Is Seidl's plan optimal for three electrons with a softened Coulomb repulsion?

On a continuous line, the unit cells from x = 0 to 12 have constant densities ρ = A 0.1, B 0.2, C 0.3, D 0.4, E 0.4, F 0.2, G 0.1, H 0.1, J 0.1, K 0.3, L 0.4, M 0.4. Pairs at distance d repel with w = 1/√(d² + 9). V is the least mean repulsion of any plan, a joint distribution of the 3 positions with density ρ.

Bounds on V are rounded outwards (lower ones down, upper ones up), and percentages come from the printed numbers. Numbers after “at least” are rounded down, and those after “within” up, as is the constant κ.

With ∫xρ = 19.3 and ∫x²ρ = 162.80, the mean d² of a pair is at most (162.80 − 372.49/3) ≈ 38.6, which would need a fixed centre of mass. As w is falling and convex in d², V ≥ 0.434.

The running totals of ρ are 0.1, 0.3, 0.6, 1, 1.4, 1.6, 1.7, 1.8, 1.9, 2.2, 2.6, 3. Seidl's plan puts particles where they reach t, t + 1 and t + 2, for t uniform in (0, 1), moving linearly through
t | positions | repulsion, at the unrounded positions
0 | 0, 4, 9.33 | 0.465
0.1 | 1, 4.25, 9.67 | 0.497
0.2 | 1.5, 4.5, 10 | 0.506
0.3 | 2, 4.75, 10.25 | 0.519
0.4 | 2.33, 5, 10.5 | 0.524
0.6 | 3, 6, 11 | 0.524
0.7 | 3.25, 7, 11.25 | 0.518
0.8 | 3.5, 8, 11.5 | 0.519
0.9 | 3.75, 9, 11.75 | 0.528
1 | 4, 9.33, 12 | 0.530
Integrating over t gives V ≤ 0.5153230. The plan would be optimal if w were convex in d, but w is concave below d ≈ 2.12. The tangent at d = 3.82 stays under w down to 0, and using it on that stretch makes w convex and gives V ≥ 0.5128725. The two differ because neighbours come within 2.67.

A plan on cell centres becomes a continuous one, with the same distances, when all particles slide together across their cells. This one gives V ≤ 0.5193:
probability | cells | d | repulsion, rounded
0.1 | AEK | 4, 9, 5 | 0.2000 + 0.1054 + 0.1715 = 0.4769
0.1 | BEK | 3, 8, 5 | 0.2357 + 0.1170 + 0.1715 = 0.5242
0.1 | BEL | 3, 9, 6 | 0.2357 + 0.1054 + 0.1491 = 0.4902
0.1 | CEL | 2, 8, 6 | 0.2774 + 0.1170 + 0.1491 = 0.5435
0.2 | CFL | 3, 8, 5 | 0.2357 + 0.1170 + 0.1715 = 0.5242
0.1 | DGM | 3, 8, 5 | 0.2357 + 0.1170 + 0.1715 = 0.5242
0.1 | DHM | 4, 8, 4 | 0.2000 + 0.1170 + 0.2000 = 0.5170
0.1 | DJM | 5, 8, 3 | 0.1715 + 0.1170 + 0.2357 = 0.5242
0.1 | DKM | 6, 8, 2 | 0.1491 + 0.1170 + 0.2774 = 0.5435

For a lower bound, take any plan and round each coordinate up or down at random, independently and without bias, to a mesh of spacing h. That adds a variance of h²/6 on average, so if w″ ≤ κ the repulsion rises by at most κh²/6 for each pair, or κh²/2 in all. Here w″ peaks at d² = 13.5, and κ = 0.0075 suffices. Whatever the plan, each cell's weight goes equally to its ends, giving node occupations m. So for any potential u on the nodes, the rounded plan costs at least the mesh bound, Σmu + min(repulsion − Σu), minimized over all their configurations. For h = 1, with an optimal u rounded:
x = 0, 1, 2, 3, 4, 5, 6, 7, 8, 9, 10, 11, 12: m = 0.05, 0.15, 0.25, 0.35, 0.4, 0.3, 0.15, 0.1, 0.1, 0.2, 0.35, 0.4, 0.2; u = 0, 0.0473, 0.0947, 0.147, 0.1872, 0.1739, 0.1556, 0.1484, 0.1556, 0.1628, 0.1287, 0.0947, 0.0473
Rounded down, Σmu is 0.38795 and the minimum is 0.12684, with particles at 4, 4 and 11.

Finer meshes, with upper bounds from sliding plans across cells of side h (the best of which stands for V in gap/V), give
h | nodes | mesh bound | κh²/2, rounded up | V ≥ | V ≤ | gap/V | time
1 | 13 | 0.5147 | 0.0038 | 0.5109 | 0.5193 | 1.6% | 0.01 s
1/2 | 25 | 0.51521 | 0.00094 | 0.51427 | 0.51623 | 0.38% | 0.01 s
1/4 | 49 | 0.51525 | 0.00024 | 0.51501 | 0.51555 | 0.10% | 0.04 s
1/8 | 97 | 0.515258 | 0.000059 | 0.515199 | 0.515371 | 0.033% | 0.1 s
1/16 | 193 | 0.515278 | 0.000015 | 0.515263 | 0.515305 | 0.0082% | 0.5 s
1/32 | 385 | 0.5152819 | 0.0000037 | 0.5152782 | 0.5152898 | 0.0023% | 8 s

In the finest mesh plan, particles come as close as 0.031, and the centre of mass has variance 1.3, against 1.3 in Seidl's. A particle's mean distance to its nearest neighbour, by its cell, is (uncertified)
cell | A | B | C | D | E | F | G | H | J | K | L | M
Seidl's plan | 3.62 | 3.00 | 2.79 | 4.42 | 3.08 | 2.83 | 3.38 | 3.79 | 3.12 | 4.51 | 5.38 | 3.58
mesh plan | 3.67 | 3.05 | 2.87 | 4.32 | 3.00 | 2.90 | 3.42 | 3.81 | 3.12 | 4.48 | 5.40 | 3.58

The best of these bounds are 0.5152782 ≤ V ≤ 0.5152898, so Seidl's plan is too high by at least 0.0064%. Changing the range in w = 1/√(d² + s), and taking the better of the mesh h = 1/16 and the bounds from Seidl's plan:
s | V ≥ | V ≤ | Seidl's plan | which is
1 | 0.6238 | 0.6239 | 0.6239 | optimal, as the tangent at d = 1.28 leaves w unchanged at all its distances
4 | 0.5733 | 0.5734 | 0.5734 | optimal, as the tangent at d = 2.55 leaves w unchanged at all its distances
25 | 0.411159 | 0.411172 | 0.413488 | too high by at least 0.56%
81 | 0.28050 | 0.28051 | 0.28348 | too high by at least 1.0%